Frustrating spins 5/2 on a triangle with a dangling site on each vertex

All 6 sites have spin s = 5/2. H = Σ J Sᵢ·Sⱼ over 6 bonds:
J = 3 on 1–4, 2–5, 3–6
J = 2 on 1–3, 2–3
J = x on 1–2
As x rises from 0, bound the first point x* at which the ground state's total spin changes.

Bounds are rounded outwards (lower ones down, upper ones up), and the intercepts and slopes of the states' lines are rounded up.

Write H = A + xB. For x ≤ 0, Lieb–Mattis applies to the sublattices {1,2,6} and {3,4,5}, of spins 3×5/2 = 15/2 and 3×5/2 = 15/2, so S = 0. Let E be the lowest energy with S = 0, and F that of the other 15 sectors. Certified diagonalization (0.6 s) gives, at x = 0:
S | multiplets | energy ≥ | slope ⟨B⟩ ≤
0 | 111 | −96.897 | 4.880
1 | 315 | −95.823 | 4.943
2 | 475 | −93.626 | 5.047
3 | 575 | −90.210 | 5.182
The 12 sectors left out have energy ≥ −85.461.

Split B into solvable pieces:
  S₁·S₂ ≥ −(5/2)×(5/2 + 1) = −8.75
So B ≥ −8.75. By Weyl, F ≥ −95.823 − 8.75x while E's state at x = 0 gives E ≤ −96.896 + 4.88x, so x* ≥ 1.073/13.63 ≥ 0.0787.

E and F are concave, so they lie above their chords and below their states' lines ⟨A⟩ + x⟨B⟩. The spin holds while one of E's lines is under F's chords, and has changed once one of F's lines is under E's chords.
x = 4: E ≥ −103.981 with line −78.07 − 6.477x, and F ≥ −102.58 (S = 1) with line −76.424 − 6.538x.
  −96.896 + 4.88x minus F's chord is −1.073 at 0 and 25.204 at 4, so x* ≥ 4×1.073/26.277 ≥ 0.16.
x = 2: E ≥ −93.268 with line −86.945 − 3.161x, and F ≥ −91.385 (S = 1) with line −83.367 − 4.008x.
  −96.896 + 4.88x minus F's chord is −1.073 at 0 and 4.249 at 2, so x* ≥ 2×1.073/5.322 ≥ 0.40.
x = 1: E ≥ −92.919 with line −95.438 + 2.52x, and F ≥ −91.684 (S = 1) with line −94.554 + 2.872x.
  [0, 1] is safe: at worst, where two of E's lines meet at 1.458/2.36, −93.881 < −93.266.
  [1, 2] is safe: at worst, where two of E's lines meet at 8.493/5.681, −91.670 < −91.536.
  [2, 4] is safe: at worst, where two of E's lines meet at 8.875/3.316, −95.405 < −95.172.

So S = 0 for every x up to 4, and x* is larger, if it exists. Classical spins start to cant near 1.00. Further diagonalization finds a ground state with S = 0 at x = 6, 10 and 20.